Stacking of close-packed layers, with J₁, J₂, J₃, J₄, K and L

An infinite stack of close-packed layers has each layer in position A, B or C, unlike the one below. Let σᵢ = +1 if the step to layer i is A→B, B→C or C→A, and −1 otherwise. The energy is the sum over i of w = −J₁σᵢ₋₁σᵢ − J₂σᵢ₋₂σᵢ − J₃σᵢ₋₃σᵢ − J₄σᵢ₋₄σᵢ − Kσᵢ₋₃σᵢ₋₂σᵢ₋₁σᵢ − Lσᵢ₋₅σᵢ₋₄σᵢ₋₁σᵢ. Bound the least energy per layer, E₀, over all sequences, for (J₁, J₂, J₃, J₄, K, L) = (−1, 5, −1, −5, −4, −4), (−3, −1, −1, 1, −2, −1) and (−4, −4, −2, −5, 1, −3).

Call a layer h if its two neighbours have the same position, and c otherwise. Then σ changes sign exactly at the h layers, so the letters fix every term. A sequence is a walk v → v′ on 16 states, the last four symbols, and w(x) is the cost of appending x. For any function u, u(v′) − u(v) telescopes, so E₀ ≥ min [w + u(v′) − u(v)] over all steps. Any cycle's mean cost is an upper bound, and the best u reaches the minimum mean cycle.

For (−1, 5, −1, −5, −4, −4), no step is cheaper than appending h to chch, so E₀ ≥ −1 − 5 + 1 − 5 − 4 − 4 = −18. Howard's policy iteration chooses one step p from each state, at first the cheapest. It keeps the best cycle, reroutes the states that miss it, and solves u(v) = w − (cycle mean) + u(v′) along p. The next round takes the steps of least w + u(v′). The table gives each round's p, after rerouting, and its u.

v | w(c) | w(h) | p₁ | u₁ | p₂ | u₂
cccc | 10 | −10 | h | −24/7 | h | −24/7
ccch | 8 | −8 | h | 0 | h | 0
cchc | −10 | 10 | c | 54/7 | c | 54/7
cchh | 12 | −12 | h | 10/7 | h | 10/7
chcc | 0 | 0 | c | 78/7 | c | 78/7
chch | 18 | −18 | h | −2 | h | −2
chhc | 0 | 0 | c | 68/7 | c | 68/7
chhh | 2 | −2 | h | 48/7 | h | 48/7
hccc | 2 | −2 | h | 32/7 | h | 32/7
hcch | 0 | 0 | c | 100/7 | h | 8
hchc | −18 | 18 | c | −2/7 | c | −2/7
hchh | 4 | −4 | h | 66/7 | h | 66/7
hhcc | −8 | 8 | c | 22/7 | c | 22/7
hhch | 10 | −10 | h | 6 | h | 6
hhhc | −8 | 8 | c | 12/7 | c | 12/7
hhhh | −6 | 6 | c | 16/7 | c | 16/7

Gaps are relative to the full range of the energy per layer, from the minimum to the maximum mean cycle, 172/7.
Round 1: repeating (hhhccch) = 7H gives E₀ ≤ −46/7. The worst step, hcch → cchh, gives E₀ ≥ 10/7 − 100/7 = −90/7, a gap of 26%.
Round 2: repeating (hhhccch) = 7H gives E₀ ≤ −46/7. Take u = u₂. Then no excess Δ = w + u(v′) − u(v) + 46/7 is negative:

v | u | Δ(c) | Δ(h)
cccc | −24/7 | 116/7 | 0
ccch | 0 | 156/7 | 0
cchc | 54/7 | 0 | 48/7
cchh | 10/7 | 188/7 | 0
chcc | 78/7 | 0 | 24/7
chch | −2 | 184/7 | 0
chhc | 68/7 | 0 | 20/7
chhh | 48/7 | 24/7 | 0
hccc | 32/7 | 4/7 | 0
hcch | 8 | 44/7 | 0
hchc | −2/7 | 0 | 160/7
hchh | 66/7 | 76/7 | 0
hhcc | 22/7 | 0 | 136/7
hhch | 6 | 72/7 | 0
hhhc | 12/7 | 0 | 132/7
hhhh | 16/7 | 0 | 88/7

Δ vanishes along hhhh → hhhc → hhcc → hccc → ccch → cchh → chhh → hhhh, which repeats (ccchhhh), the polytype 7H with layers ABCABAB, so E₀ = (J₁ − 3J₂ + J₃ + J₄ + K + 5L)/7 = −46/7. No other cycle ties. A cheapest fault, …(ccchhhh) cccchhhh (ccchhhh)…, pays 4/7 on hccc → cccc. Now vary J₃ alone. As E₀ is concave, certificates at the crossings and limits (not shown) prove the whole table.

a ground state | E₀ | range
(cch) = 6H | (3J₃ − 7)/3 | J₃ ≤ −43/9
(ccchhhh) = 7H | (J₃ − 45)/7 | −43/9 ≤ J₃ ≤ −1/2
(cccchhhh) = 24R | −13/2 | −1/2 ≤ J₃ ≤ 5/2
(cccchhh) = 14H | (−43 − J₃)/7 | 5/2 ≤ J₃ ≤ 11/3
(chh) = 9R | −3 − J₃ | J₃ ≥ 11/3

For (−3, −1, −1, 1, −2, −1), no step is cheaper than appending h to chcc, so E₀ ≥ −3 − 1 − 1 − 1 − 2 − 1 = −9.

v | w(c) | w(h) | p₁ | u₁ | p₂ | u₂ | p₃ | u₃
cccc | 7 | −7 | h | −16 | h | −22/3 | h | −22/3
ccch | 5 | −5 | h | −10 | h | −8/3 | h | −8/3
cchc | 3 | −3 | h | −4 | h | 2/3 | c | −2
cchh | 1 | −1 | h | −6 | h | 0 | h | 0
chcc | 9 | −9 | h | −8 | h | −22/3 | h | −22/3
chch | 3 | −3 | h | −2 | h | 4/3 | h | −4/3
chhc | 1 | −1 | h | 0 | c | −2 | c | −2
chhh | 3 | −3 | h | −6 | h | −4/3 | h | −4/3
hccc | 5 | −5 | h | −14 | h | −16/3 | h | −16/3
hcch | 3 | −3 | c | 0 | h | −2/3 | h | −2/3
hchc | 1 | −1 | h | −2 | c | −4 | c | −4
hchh | −1 | 1 | c | 0 | h | 2 | c | −2/3
hhcc | 7 | −7 | h | −6 | h | −16/3 | h | −16/3
hhch | 1 | −1 | h | 0 | h | 10/3 | c | −2/3
hhhc | −1 | 1 | c | −6 | c | −4 | c | −4
hhhh | 1 | −1 | c | −4 | c | −2/3 | c | −2/3

Gaps are relative to the full range, 28/3.
Round 1: repeating (hhc) = 9R gives E₀ ≤ −1. The worst step, hcch → cchh, gives E₀ ≥ −3 − 6 = −9, a gap of 86%.
Round 2: repeating (hhcchh) = 18R gives E₀ ≤ −7/3. The worst step, hhch → hchc, gives E₀ ≥ 1 − 4 − 10/3 = −19/3, a gap of 43%.
Round 3: repeating (hhcchh) = 18R gives E₀ ≤ −7/3. Take u = u₃. Then no excess Δ = w + u(v′) − u(v) + 7/3 is negative:

v | u | Δ(c) | Δ(h)
cccc | −22/3 | 28/3 | 0
ccch | −8/3 | 8 | 0
cchc | −2 | 0 | 0
cchh | 0 | 4/3 | 0
chcc | −22/3 | 40/3 | 0
chch | −4/3 | 8/3 | 0
chhc | −2 | 0 | 8/3
chhh | −4/3 | 8/3 | 0
hccc | −16/3 | 16/3 | 0
hcch | −2/3 | 4 | 0
hchc | −4 | 0 | 4
hchh | −2/3 | 0 | 8/3
hhcc | −16/3 | 28/3 | 0
hhch | −2/3 | 0 | 4/3
hhhc | −4 | 0 | 20/3
hhhh | −2/3 | 0 | 4/3

Δ vanishes along hhhh → hhhc → hhcc → hcch → cchh → chhh → hhhh, which repeats (cchhhh), the polytype 18R with layers ABCACACABCBCBCABAB, so E₀ = (J₁ − J₂ + J₃ − J₄ + K + L)/3 = −7/3. No other cycle ties. A cheapest fault, …(cchhhh) h (cchhhh)…, pays 4/3 on hhhh → hhhh. Now vary J₄ alone.

a ground state | E₀ | range
(chhh) = 8H | J₄ | J₄ ≤ −2
(cch) = 6H | (J₄ − 4)/3 | −2 ≤ J₄ ≤ −1
(cchhhh) = 18R | (−6 − J₄)/3 | −1 ≤ J₄ ≤ 3/2
(cchh) = 12R | −1 − J₄ | J₄ ≥ 3/2

For (−4, −4, −2, −5, 1, −3), no step is cheaper than appending h to cccc, so E₀ ≥ −4 − 4 − 2 − 5 + 1 − 3 = −17.

v | w(c) | w(h) | p₁ | u₁
cccc | 17 | −17 | h | −12
ccch | −5 | 5 | c | 0
cchc | 5 | −5 | h | 0
cchh | 11 | −11 | h | −6
chcc | 7 | −7 | h | −8
chch | 5 | −5 | h | 0
chhc | 15 | −15 | h | −10
chhh | 1 | −1 | h | 0
hccc | 11 | −11 | h | −6
hcch | −11 | 11 | c | −6
hchc | −1 | 1 | c | −4
hchh | 5 | −5 | h | 0
hhcc | 1 | −1 | h | −2
hhch | −1 | 1 | c | 0
hhhc | 9 | −9 | h | −4
hhhh | −5 | 5 | c | −4

Round 1: repeating (hhhhchcchc) = 10H gives E₀ ≤ −5. Take u = u₁. Then no excess Δ = w + u(v′) − u(v) + 5 is negative:

v | u | Δ(c) | Δ(h)
cccc | −12 | 22 | 0
ccch | 0 | 0 | 4
cchc | 0 | 2 | 0
cchh | −6 | 12 | 0
chcc | −8 | 14 | 0
chch | 0 | 6 | 0
chhc | −10 | 28 | 0
chhh | 0 | 2 | 0
hccc | −6 | 10 | 0
hcch | −6 | 0 | 16
hchc | −4 | 0 | 10
hchh | 0 | 0 | 0
hhcc | −2 | 2 | 0
hhch | 0 | 0 | 6
hhhc | −4 | 16 | 0
hhhh | −4 | 0 | 10

Δ vanishes along hhch → hchc → chcc → hcch → cchc → chch → hchh → chhc → hhch, which repeats (cchchhch), the polytype 8H with layers ABCACBCB, so E₀ = (J₂ + 2L)/2 = −5. Other cycles, such as (cchchhhhch) = 10H, have no excess either. In all, 12 steps on 11 states lie on such cycles. The largest eigenvalue of their adjacency matrix is the root 1.0804 of x¹⁰ − x² − 1, whose logarithm, 0.077, is the residual entropy per layer. Now vary K alone.

a ground state | E₀ | range
(cchh) = 12R | 8 + K | K ≤ −19
(cch) = 6H | (K − 14)/3 | −19 ≤ K ≤ −1
(cchchhch) = 8H | −5 | −1 ≤ K ≤ 1
(cchchhhhch) = 10H | (−24 − K)/5 | 1 ≤ K ≤ 29/4
(chchhhh) = 14H | (−22 − 3K)/7 | 29/4 ≤ K ≤ 25/2
(ch) = 4H | 4 − K | K ≥ 25/2